The vorticity at which a superconducting disc nucleates in a non-uniform field

The linearized Ginzburg–Landau operator H = (−i∇ − A)² − 6r² acts on the continuum disc r < 1, with ∂ψ/∂r = 0 at r = 1. The field is B = −4 + 4r², so A_φ = −2r + r³. Which angular factor e^(imφ) has the lowest level E, and what is E?

Bounds are rounded outwards (lower ones down, upper ones up). Gaps come from the printed numbers.

The enclosed flux is Φ = −2r² + r⁴ quanta, and sector m has the potential (m − Φ)²/r² − 6r². Since −1 ≤ Φ ≤ 0, any m < −1 or m > 0 has a higher potential everywhere than the nearer of those two, and can't be lowest. Put x = r² and write the radial function as r^|m| f(x). For f > 0 obeying the boundary conditions, a sector's lowest level lies within the range of Hf/f (Barta). When its numerator and denominator are expanded in x^j(1 − x)^(n − j), with n the larger degree, Hf/f is a weighted mean of the ratios of their coefficients. Numerical solutions suggest separating the sectors at −2.11.

m = 0: Hf = −4x f″ − 4f′ − (2x + 4x² − x³)f, with f′(1) = 0.
  f = 17 + 9x + x² − 5x³ + x⁴, f′ = 9 + 2x − 15x² + 4x³,
  Hf/f = (−36 − 50x + 94x² − 85x³ + 15x⁴ + 19x⁵ − 9x⁶ + x⁷)/(17 + 9x + x² − 5x³ + x⁴).
The ratios are −36/17 ≈ −2.118, −302/128 ≈ −2.359, −962/412 ≈ −2.335, −1625/730 ≈ −2.226, −1645/766 ≈ −2.148, −1012/475 ≈ −2.131, −348/161 ≈ −2.161, −51/23 ≈ −2.217, all below −2.11.

m = −1: Hf = −4x f″ − 8f′ − (4 + 4x² − x³)f, with f′(1) = −½f(1).
  f = 92 − 22x + x² − 7x³ + 2x⁴, f′ = −22 + 2x − 21x² + 8x³,
  Hf/f = (−192 + 64x − 36x² + 48x³ − 34x⁴ + 29x⁵ − 15x⁶ + 2x⁷)/(92 − 22x + x² − 7x³ + 2x⁴).
The ratios are −192/92 ≈ −2.09, −1280/622 ≈ −2.06, −3684/1801 ≈ −2.05, −5892/2888 ≈ −2.04, −5642/2764 ≈ −2.04, −3217/1576 ≈ −2.04, −1007/495 ≈ −2.03, −134/66 ≈ −2.03, all above −2.11.

So the ground state has m = 0. Polynomials fitted to flatten Hf/f about the numerical energies, checked exactly, for it and for m = −1, which lies about 0.165 higher:
degree | E ≥ | E ≤ | m = −1 level ≥ | ≤ | E's gap/splitting | seconds
3 | −2.26 | −2.14 | −2.12 | −1.96 | 0.73 | 0.01
4 | −2.219 | −2.194 | −2.0425 | −2.0404 | 0.15 | 0.02
6 | −2.20702 | −2.20678 | −2.04148 | −2.04137 | 0.0015 | 0.02
8 | −2.2069001 | −2.2068988 | −2.041424559 | −2.041424499 | 7.9e-6 | 0.04

The candidate sectors' lowest levels are about −2.04142 (m = −1) and −2.20690 (m = 0).

The lowest sector as B is scaled:
factor | m | lower | upper
0.3 | 0 | −3.0895 | −3.0894
0.55 | 0 | −2.8827 | −2.8826
0.85 | 0 | −2.4752 | −2.4751
1 | 0 | −2.2070 | −2.2068
1.1 | −1 | −2.0957 | −2.0956